A parabolic quantum dot with Rashba coupling and an exchange field

An electron in the continuum plane has H = ½π² + ½r² + 0.25(σ_xπ_y − σ_yπ_x) − 0.1σ_z, with π = p, Pauli matrices σ and ħ = m = e = 1. Enclose E, the lowest level with J = L_z + σ_z/2 = 3/2.

Bounds, including intermediate ones, are rounded outwards (lower ones down, upper ones up). Relative gaps and percentages come from the printed numbers.

With n₊ and n₋ circular quanta, L_z = n₊ − n₋ and the energy is 1 + n₊ + n₋ − 0.1σ_z. The coupling raises n₊ while turning ↑ to ↓, with the squared element 0.0625(n₊ + 1), and raises n₋ while turning ↓ to ↑, with 0.0625(n₋ + 1). The sector is a chain with energies aᵢ and bonds bᵢ from i to i + 1:
i | n₊, n₋, spin | aᵢ | bᵢ²
0 | 1, 0, ↑ | 1.9 | 0.125
1 | 2, 0, ↓ | 3.1 | 0.0625
2 | 2, 1, ↑ | 3.9 | 0.1875
3 | 3, 1, ↓ | 5.1 | 0.125
4 | 3, 2, ↑ | 5.9 | 0.25
5 | 4, 2, ↓ | 7.1 | 0.1875
6 | 4, 3, ↑ | 7.9 | 0.3125

Read as a gauge field, the coupling costs 0.0625, and the diamagnetic inequality gives H ≥ 1 − 0.0625 − 0.1 = 0.8375.

Cutting the chain gives upper bounds. For lower bounds, Cauchy–Schwarz trades each bond b of the tail for shifts −w and −b²/w of its two sites. If the tail then stays above ε, there are at most as many levels below ε as negative pivots dᵢ = aᵢ − ε − bᵢ²/dᵢ₊₁.

Keep 3 sites, with w alternating between 0.058 and 0.032 from b₂ on. Site 3 becomes 5.1 − 0.032 − 0.1875/0.058 ≥ 1.835241, and site 4 becomes 5.9 − 0.058 − 0.125/0.032 ≥ 1.935750. Every two sites these rise by 0.92 and 0.047. At ε = 1.801416:
  d₂ = 2.098584 − 0.058 ≈ 2.040584
  d₁ = 1.298584 − 0.0625/2.040584 ≈ 1.267955513
  d₀ = 0.098584 − 0.125/1.267955513 ≈ 0.000000100
With no negative pivots, E ≥ 1.801416. The plain cut at ε = 1.801478 has
  d₂ = 2.098522
  d₁ = 1.298522 − 0.0625/2.0985 ≈ 1.268739
  d₀ = 0.098522 − 0.125/1.268739 ≈ −0.0000010
With one negative pivot, E ≤ 1.801478.

Keep 5 sites, with w alternating between 0.048 and 0.032 from b₄ on. Site 5 becomes 7.1 − 0.032 − 0.25/0.048 ≥ 1.8596666666, and site 6 becomes 7.9 − 0.048 − 0.1875/0.032 ≥ 1.9926250000. Every two sites these rise by 0.70 and 0.047. At ε = 1.8014167634:
  d₄ = 4.0985832366 − 0.048 ≈ 4.05058324
  d₃ = 3.2985832366 − 0.125/4.05058324 ≈ 3.2677234832
  d₂ = 2.0985832366 − 0.1875/3.2677234832 ≈ 2.04120384053
  d₁ = 1.2985832366 − 0.0625/2.04120384053 ≈ 1.267964050628
  d₀ = 0.0985832366 − 0.125/1.267964050628 ≈ 0.0000000000026
With no negative pivots, E ≥ 1.8014167634. The plain cut at ε = 1.8014167703 has
  d₄ = 4.0985832297
  d₃ = 3.2985832297 − 0.125/4.09858 ≈ 3.2680849
  d₂ = 2.0985832297 − 0.1875/3.2680849 ≈ 2.041210179
  d₁ = 1.2985832297 − 0.0625/2.041210179 ≈ 1.26796413881
  d₀ = 0.0985832297 − 0.125/1.26796413881 ≈ −0.000000000041
With one negative pivot, E ≤ 1.8014167703.

In exact arithmetic, with gaps relative to the oscillator energy 1:
sites | first w | lower | upper | relative gap | seconds
1 | 0.099 | 1.800 | 1.901 | 0.10 | 0.03
2 | 0.032 | 1.8013 | 1.8036 | 0.0023 | 0.04
3 | 0.058 | 1.801416 | 1.801478 | 6.2e-5 | 0.04
4 | 0.032 | 1.80141674 | 1.80141735 | 6.1e-7 | 0.04
5 | 0.048 | 1.8014167634 | 1.8014167703 | 6.9e-9 | 0.05

The eigenstate's weights on sites 0 to 4 are about 0.92684, 0.07206, 0.00108, 1.9e-5 and 1.4e-7 (uncertified). They give ⟨σ_z⟩ ≈ 0.856. Second-order perturbation theory from site 0 gives 1.9 − 0.125/1.2 ≈ 1.79583, which is below the best lower bound by 0.56% of 1.

The lowest level at six values of J:
J | without the coupling | lower | upper
3/2 | 1.9 | 1.80141 | 1.80142
1/2 | 0.9 | 0.84877 | 0.84878
−1/2 | 1.1 | 1.02588 | 1.02589
−3/2 | 2.1 | 1.96227 | 1.96228
−5/2 | 3.1 | 2.90564 | 2.90565
−7/2 | 4.1 | 3.85411 | 3.85412
Of these, J = 1/2 is the lowest. Any other J has n₊ ≥ 2 or n₋ ≥ 4, so its quanta carry at least 2. Completing squares with a share 0.2 of that energy absorbs the coupling, and leaves at least 1 + 0.8·2 + min(−0.1 − 0.0625/0.2, 0.1 − 0.0625/0.2) ≥ 2.187, so J = 1/2 is the ground state.